Three protons and four neutrons in the 0g9/2 shell with an attraction in J = 5 pairs alone: bounds on the lowest I = 25/2, T = 1/2 level

Three protons and four neutrons occupy one j = 9/2 orbit, a finite basis of 20 states. In MeV,
H = −n₅,
where n_J counts the pairs of angular momentum J = 0, …, 9 (isospin 1 for even J, 0 for odd). The lowest level thus has as many J = 5 pairs as its quantum numbers permit. Bound E, the lowest of the 39 levels with total spin I = 25/2 and isospin T = 1/2.

Bounds are rounded outwards (lower ones down, upper ones up), and the certificate's collected terms down. Gaps and percentages come from the printed numbers.

⟨H⟩ depends only on the mean n_J ≥ 0, so minimizing it under any conditions that every state obeys bounds E from below. There are 7·6/2 = 21 pairs, so E ≥ 21·(−1) = −21. Written as a sum over pairs, T² fixes Y = n₀ + n₂ + n₄ + n₆ + n₈ at T(T + 1)/2 + 3·7·5/8 = 27/2. Likewise I² fixes X = 2 n₁ + 6 n₂ + 12 n₃ + 20 n₄ + 30 n₅ + 42 n₆ + 56 n₇ + 72 n₈ + 90 n₉ at I(I + 1) + 7·5·j(j + 1) = 675/4 + 3465/4 = 1035. These sum rules give −7.50, at n₅ = 15/2, n₆ = 27/5 and n₈ = 81/10.

The square of the rank-k multipole operator (k = 2, …, 9) can't be negative. Recoupled into pairs, it is G_k = 7 + 2 Σ R_k(J) n_J ≥ 0, with R_k(J) = −10(−1)^J{9/2 9/2 J; 9/2 9/2 k} (a 6j symbol). The isovector one (k ≥ 1) is G′_k = 21 + 2 (Σ_(J even) − 3 Σ_(J odd)) R_k(J) n_J ≥ 0. The SO(5) quasi-spin Casimir gives n₀ = [(7 − v)(19 − v)/4 + t(t + 1) − 3/4]/10 at seniority v and reduced isospin t. State counting allows (v, t) = (3, 1/2), (5, 3/2), (5, 1/2) and (7, 1/2), with n₀ = 8/5, 1, 7/10 and 0, so n₀ ≤ 8/5.

Of these 18 inequalities the minimum violates four. Each step imposes the violated one that raises the bound most. Bounds come from the unrounded minima.
1. G₅ = 7 − (858 n₀ + 338 n₁ − 247 n₂ − 387 n₃ − 17 n₄ + 339 n₅ + 104 n₆ − 376 n₇ + 204 n₈ − 36 n₉)/429 is −4.09 there. Imposing G₅ ≥ 0 gives E ≥ −6.18, at n₂ ≈ 2.98, n₅ ≈ 6.17, n₇ ≈ 1.33 and n₈ ≈ 10.52. In its place, G′₃ (which was −5.2) would give −6.63, G₂ (which was −5.5) would give no gain and G′₇ (which was −2.2) would give no gain.
2. G′₃ = 21 − (6006 n₀ − 13650 n₁ + 2093 n₂ + 1665 n₃ − 2429 n₄ + 8127 n₅ − 1120 n₆ − 4704 n₇ + 2940 n₈ + 5292 n₉)/3003 is −5.99 there. Imposing G′₃ ≥ 0 gives E ≥ −5.77, at n₂ ≈ 1.015, n₄ ≈ 2.694, n₅ ≈ 5.765, n₇ ≈ 1.735 and n₈ ≈ 9.791. In its place, G₄ (which was −1.6) would give −6.04 and G₃ (which was −0.50) would give −6.12.
3. G₂ = 7 + (66 n₀ + 58 n₁ + 43 n₂ + 23 n₃ + n₄ − 19 n₅ − 32 n₆ − 32 n₇ − 12 n₈ + 36 n₉)/33 is −0.16 there. Imposing G₂ ≥ 0 gives E ≥ −5.75, at n₁ ≈ 0.0322, n₂ ≈ 1.09, n₄ ≈ 2.58, n₅ ≈ 5.74, n₇ ≈ 1.72 and n₈ ≈ 9.83. In its place, G₄ (which was −3.0) would give no gain.
4. G₄ = 7 + (2574 n₀ + 1534 n₁ + 39 n₂ − 1041 n₃ − 1051 n₄ − 51 n₅ + 984 n₆ + 664 n₇ − 1116 n₈ + 324 n₉)/1287 is −2.90 there. Imposing G₄ ≥ 0 gives E ≥ −5.63, at n₁ ≈ 0.213, n₂ ≈ 1.73, n₄ ≈ 0.856, n₅ ≈ 5.62, n₆ ≈ 1.36, n₇ ≈ 1.66 and n₈ ≈ 9.55.
Now all 18 hold. For a certificate, subtract the conditions with rounded multipliers, collect terms, and give all 21 pairs the lowest coefficient:
H ≥ H − 0.192 G₅ − 0.1216 G′₃ − 0.1121 G₂ − 0.04162 G₄ − 0.4473 (Y − 27/2) − 0.006974 (X − 1035)
≥ 8.2830 − 0.1276 n₀ − 0.6621 n₁ − 0.6623 n₂ − 0.2340 n₃ − 0.6622 n₄ − 0.6623 n₅ − 0.6622 n₆ − 0.6621 n₇ − 0.6623 n₈ − 0.5623 n₉
≥ 8.2830 − 21·0.6623 ≥ −5.63.
Leaving out one group at a time, the linear program falls to −6.41 without the odd-rank G_k, to −6.04 without the G′_k and to −5.77 without the even-rank G_k, and can spare seniority.

Trial states in this sector bound E from above. One of greatest G₂, with n_J ≈ 0.74, 0.64, 2.38, 0.75, 2.40, 0.80, 2.54, 1.11, 5.44, 4.20, gives E ≤ −0.80. The best I = 25/2, T = 1/2 vector in 249 determinants (30 ms), with n_J ≈ 0.04, 0.28, 1.58, 0.51, 2.01, 3.01, 3.51, 1.46, 6.36, 2.23, gives E ≤ −3.01. The best vector's excess of 2.62 MeV over −5.63 comes from the certificate's terms (multiplier times value in the unrounded state), led by 0.1216·7.74 for G′₃ (36%), 0.192·3.36 for G₅ (25%), 0.1121·3.62 for G₂ (15%), 0.1·2.23 for n₉ (9%) and 0.4283·0.507 for n₃ (8%).

For O of the form a†a†a† (T1) or a†a†a (T2), the three-body terms of O†O + OO† ≥ 0 cancel, which leaves 49 matrix conditions on the n_J, of size ≤ 10. Step 4 violates 17, above all T2 at rank 3/2 and isospin 1/2. That one implies 60 n₀ + 48 n₁ + 8 n₂ − 3 n₃ − 5 n₄ + 15 n₅ + 86 n₆ + 41 n₇ − 53 n₈ + 29 n₉ ≥ 0, where step 4 has −217, and this cut alone gives −5.45. With all 49, a minimum (uncertified) has n_J ≈ 0.00, 0.18, 1.78, 0.51, 1.00, 3.96, 3.07, 1.69, 7.66, 1.16.
conditions | E ≥ | gap | time
sum rules | −7.50 | 297% | <1 ms
linear program | −5.63 | 174% | 3 ms
+ T1 | −5.63 | 174% | 40 ms
+ T2 | −3.96 | 63% | 0.1 s
Gaps to the upper bound are shares of the 1.51 MeV of binding below −1.50, the mean energy of all T = 1/2 states. So −3.96 ≤ E ≤ −3.01 MeV, with the lower bound from the T2 row, whose own certificate isn't printed.

Adding ⟨H⟩ ≤ −3.01 and extremizing each n_J encloses its mean in the true lowest state.
J | linear program | + T1, T2
0 | 0.00 to 1.60 | 0.00 to 1.04
1 | 0.00 to 2.04 | 0.00 to 1.15
2 | 0.00 to 5.27 | 0.00 to 3.51
3 | 0.00 to 3.73 | 0.00 to 2.14
4 | 0.00 to 7.12 | 0.11 to 5.38
5 | 3.01 to 5.63 | 3.01 to 3.96
6 | 0.00 to 11.60 | 1.45 to 7.20
7 | 0.00 to 4.49 | 0.10 to 3.37
8 | 0.63 to 10.28 | 3.10 to 8.45
9 | 0.00 to 4.49 | 0.53 to 4.00
An average state of this isospin has n₅ = 1.5, so the lowest one has at least 2.0 times as many J = 5 pairs.